Binary alloy on the pyrochlore lattice, with V₁, V₂ and W

The infinite pyrochlore lattice has sites (0,0,0), (1,1,0), (1,0,1), (0,1,1), repeated with periods (2,2,0), (2,0,2) and (0,2,2), with metric R² = x² + y² + z². Each site has an occupation n = 0 or 1, and H = Σ V nᵢnⱼ + Σ W nᵢnⱼnₖ, counting each pair once, with couplings labelled by symmetry class. A solute atom has n = 1, and a host atom n = 0. W acts on every image of the straight row (0,0,0), (1,1,0), (2,2,0) (3 per site).

class | R² | example | pairs per site
1 | 2 | (0,0,0) to (1,1,0) | 3
2 | 6 | (0,0,0) to (2,−1,1) | 6

Bound the least energy per site E₀ at each concentration θ from 0 to 1/3, for (V₁, V₂, W) = (−5, 2, 1).

With spatial averages θ = ⟨n⟩, P = ⟨nᵢnⱼ⟩ and T = ⟨nᵢnⱼnₖ⟩, the energy per site is E = 3V₁P₁ + 6V₂P₂ + 3WT. An inequality that holds in every state of a small cluster can be averaged over all the cluster's symmetry images. That makes it a linear constraint on these moments in any configuration, periodic or not. Below, a, b, c, … are the values on a cluster's sites, in order, and brackets give the classes of their pairs. Coexisting domains of two structures attain the chord between their points (θ, E). Kanamori's method proves a chord to be E₀ by writing E minus the chord as a sum of nonnegative terms.

For (−5, 2, 1), E = −15P₁ + 12P₂ + 3T. A search of periodic cells suggests these structures, with moments (θ, P₁, P₂, T):
I: the pure host; (0, 0, 0, 0); E = 0
II: solute atoms only at (0,0,0), (1,1,0), (1,0,1), (0,1,1), with periods (4,0,0), (0,4,0), (0,0,4) (16-site cell, space group P-43m); (1/4, 1/8, 0, 0); E = −15/8
III: solute atoms only where 3x + z ≡ 0, 1, 3, 4 mod 12 (24-site cell, space group P2/c); (1/3, 1/6, 1/36, 0); E = −13/6

On the triangle a (−1,−1,0), b (0,0,0), c (1,0,1) [ab, bc in class 1; ac in 2], the integer N = a−b+c has ⟨N⟩ = θ and ⟨N²⟩ = 3θ − 4P₁ + 2P₂, so N(N−1) ≥ 0 gives L₁ = θ − 2P₁ + P₂ ≥ 0.
Chord I–II is exact, as E + (15/2)θ = (15/2)L₁ + (9/2)P₂ + 3T ≥ 0.
On the straight row a (0,0,0), b (1,1,0), c (2,2,0) [ab, bc in class 1; abc in T], L₂ = ⟨b(1−a)(1−c)⟩ = θ − 2P₁ + T ≥ 0.
On a (2,1,−1), b (1,2,−1), c (0,0,0), d (1,1,0), e (2,2,0), f (1,0,1), g (0,1,1), k (3,2,1), l (2,3,1), m (2,0,2), o (3,1,2), p (0,2,2), r (1,3,2), add these lines, whose means follow the arrows:
  3(f + g) + 2(d + e) + a + b − 2(c + m + p) → 6θ
  2ab − (ko + lr) − 2(ae + be + ek + el + fg) − 3(ad + bd + df + dg + fm + gp) → −28P₁
  3(dm + dp) + 2(af + bg + fo + gr + km + lp) + ac + ak + bc + bl + dk + dl + eo + er + fp + gm → 28P₂
  2mp − (fk + gl) → 0, in a further class 3, with R² = 8
  2(cm + cp) − (ag + al + bf + bk) → 0, in a further class 3′, with R² = 8
  2(mr + op) + kp + lm − (am + bp) − 2(fr + go) → 0, in a further class 4, with R² = 10
  ck + cl − (ar + bo) → 0, in a further class 5, with R² = 14
  2(adg + ael + bdf + bek) → 8T
Over 2¹³ states the least sum is −2, so L₃ = 1 + 3θ − 14P₁ + 14P₂ + 4T ≥ 0.
On a cluster of 19 sites, optimized weights (not listed), checked on all 2¹⁹ states, give L₄ = 22 + 23θ − 216P₁ + 234P₂ − 3T ≥ 0.
Chord II–III is not proved: E − (−(7/2)θ − 907/886) = (3/443)L₁ + (789/443)L₂ + (291/886)L₃ + (14/443)L₄ ≥ 0 falls 21/886 short, at moments (119/443, 61/443, 3/443, 3/443) for which no structure was found.

The formation energies E are −15/8 (II) and −13/6 (III). A linear program at fixed θ also bounds E₀, starting from the range that the one-site moment leaves each term alone (Fréchet's inequalities). The table gives its bound at the θ of II and III as larger clusters are admitted, and the worst gap there, relative to the 35/18 by which III beats a random arrangement with the same θ, which has E = −2/9.

θ | 1/4 | 1/3 | gap
each term alone (Fréchet) | −15/4 | −5 | 146%
plus L on ≤ 3 sites | −15/8 | −5/2 | 17%
plus L on ≤ 13 sites | −15/8 | −25/11 | 5.5%
plus L on ≤ 19 sites | −15/8 | −509/234 | 0.44%

The searches whose results were kept took 2 s.